The spinless Salpeter equation for a particle of mass 1 in the Gaussian well

In the continuum in three dimensions (ħ = c = 1), H = √(p² + 1) + V(r), with V = −0.3e^(−0.005r²). Bound the lowest level E for ℓ = 0, 1 and 3. Gaps are relative to the binding energy below 1.

Bounds are rounded outwards (lower ones down, upper ones up). Gaps and other percentages come from the printed numbers.

Two local substitutes for the root give lower bounds. One is Herbst's inequality, which in the sector ℓ is |p| ≥ C/r with C = 2Γ(ℓ/2 + 1)²/Γ(ℓ/2 + ½)². It's applied after √(p² + 1) ≥ s|p| + √(1 − s²) for any s in [0, 1]. The other uses that the square root is operator monotone: for any φ(r), 1 + p² ≥ M = 1 + φ′ + (2ℓ + 2)φ/r − φ², so H ≥ V + √M if M ≥ 0. From above, the root lies below each tangent (1 + p² + μ²)/(2μ), which gives a Schrödinger operator, and Ritz's method can take it exactly in momentum space. All bounds are proved in interval arithmetic. Brackets show the gap to the best bound on the other side.

For ℓ = 0, where the binding energy is about 0.224 (uncertified):
- With C = 2/π and s = 0.19, V + 0.19C/r ≥ −0.2477, with its minimum at r ≈ 3.5, and the mass adds about 0.9818, so E ≥ 0.734 (19%).
- φ = 21.3r/(400 + r²) gives M = 1 + 63.9/(400 + r²) − 496.29r²/(400 + r²)² and E ≥ 0.7752 (0.49%), tightest at r ≈ 5.3.
- φ = 24r/(400 + r²) − 0.738r/(100 + r²) gives M = 1 − 2.214/(100 + r²) + 72/(400 + r²) + 0.931356r²/(100 + r²)² + 35.424r²/((100 + r²)(400 + r²)) − 624r²/(400 + r²)² and E ≥ 0.77603 (0.12%), tightest at r ≈ 0 and 6.7.
- The best φ solves a Klein–Gordon problem: a validated node count shows 1 + p² ≥ max(0.776283 − V, 0)², so E ≥ 0.776283 (0.0085%).
- The nonrelativistic tangent μ = 1 adds 1 to the level of p²/2 + V, at most −0.2226241, so E ≤ 0.777376 (0.49%).
- The tangent μ = 1.036 adds about 1.0006255 to the level of p²/2.072 + V, at most −0.2238963, so E ≤ 0.776730 (0.20%).
- The radial function e^(−0.29r) has ⟨V⟩ ≈ −0.2559159 and ⟨p²⟩ = 0.0841, so Jensen's inequality would put its kinetic term below 1.0412013. Its momentum density, ∝ p²/(p² + 0.0841)⁴, gives about 1.0394996, so E ≤ 0.783584 (3.3%).
- Polynomials of 4, 6 and 8 terms times e^(−0.8r) give E ≤ 0.7765758, 0.7763037 and 0.7763021 (1.4 s).
So 0.776283 ≤ E ≤ 0.7763021, a gap of 0.0085%. The last Ritz step gained 8.4% of that.

For ℓ = 1, where the binding energy is about 0.177 (uncertified):
- With C = π/2 and s = 0.28, V + 0.28C/r ≥ −0.178, with its minimum at r ≈ 5.6, and the mass adds about 0.9600, so E ≥ 0.782 (23%).
- φ = 21.5r/(400 + r²) gives M = 1 + 107.5/(400 + r²) − 505.25r²/(400 + r²)² and E ≥ 0.8218 (0.88%), tightest at r ≈ 7.1.
- φ = 24r/(400 + r²) − 0.78r/(100 + r²) gives M = 1 − 3.9/(100 + r²) + 120/(400 + r²) + 0.9516r²/(100 + r²)² + 37.44r²/((100 + r²)(400 + r²)) − 624r²/(400 + r²)² and E ≥ 0.82287 (0.27%), tightest at r ≈ 8.1.
- The best φ gives E ≥ 0.823325 (0.014%).
- The nonrelativistic tangent μ = 1 adds 1 to the level of p²/2 + V, at most −0.1744339, so E ≤ 0.825567 (1.3%).
- The tangent μ = 1.057 adds about 1.0015369 to the level of p²/2.114 + V, at most −0.1775517, so E ≤ 0.823986 (0.37%).
- The radial function r e^(−0.35r) has ⟨V⟩ ≈ −0.2283559 and ⟨p²⟩ = 0.1225, so Jensen's inequality would put its kinetic term below 1.0594811. Its momentum density, ∝ p⁴/(p² + 0.1225)⁶, gives about 1.0578371, so E ≤ 0.829482 (3.5%).
- Polynomials of 4, 6 and 8 terms times r e^(−0.8r) give E ≤ 0.82350689, 0.82335088 and 0.82335030 (1.6 s).
So 0.823325 ≤ E ≤ 0.82335030, a gap of 0.014%. The last Ritz step gained 2.3% of that.

For ℓ = 3, where the binding energy is about 0.0918 (uncertified):
- With C = 9π/8 and s = 0.38, V + 0.38C/r ≥ −0.05111, with its minimum at r ≈ 8.7, and the mass adds about 0.92499, so E ≥ 0.8738 (38%).
- φ = 21.5r/(400 + r²) gives M = 1 + 193.5/(400 + r²) − 505.25r²/(400 + r²)² and E ≥ 0.9065 (1.9%), tightest at r ≈ 10.
- φ = 18.6r/(400 + r²) + 15r/(2500 + r²) gives M = 1 + 167.4/(400 + r²) + 135/(2500 + r²) − 383.16r²/(400 + r²)² − 558r²/((2500 + r²)(400 + r²)) − 255r²/(2500 + r²)² and E ≥ 0.90740 (0.91%), tightest at r ≈ 9.6.
- The best φ gives E ≥ 0.908204 (0.030%).
- The nonrelativistic tangent μ = 1 adds 1 to the level of p²/2 + V, at most −0.0870925, so E ≤ 0.912908 (5.1%).
- The tangent μ = 1.09 adds about 1.0037156 to the level of p²/2.18 + V, at most −0.0945794, so E ≤ 0.909137 (1.0%).
- The radial function r³ e^(−0.43r) has ⟨V⟩ ≈ −0.17511925 and ⟨p²⟩ = 0.1849, so Jensen's inequality would put its kinetic term below 1.0885312. Its momentum density, ∝ p⁸/(p² + 0.1849)¹⁰, gives about 1.08686733, so E ≤ 0.911749 (3.9%).
- Polynomials of 4, 6 and 8 terms times r³ e^(−0.8r) give E ≤ 0.9083122, 0.9082334 and 0.9082318 (1.7 s).
So 0.908204 ≤ E ≤ 0.9082318, a gap of 0.030%. The last Ritz step gained 5.8% of that.

The step from ℓ = 0 to ℓ = 1 is therefore between 0.047022 and 0.047068.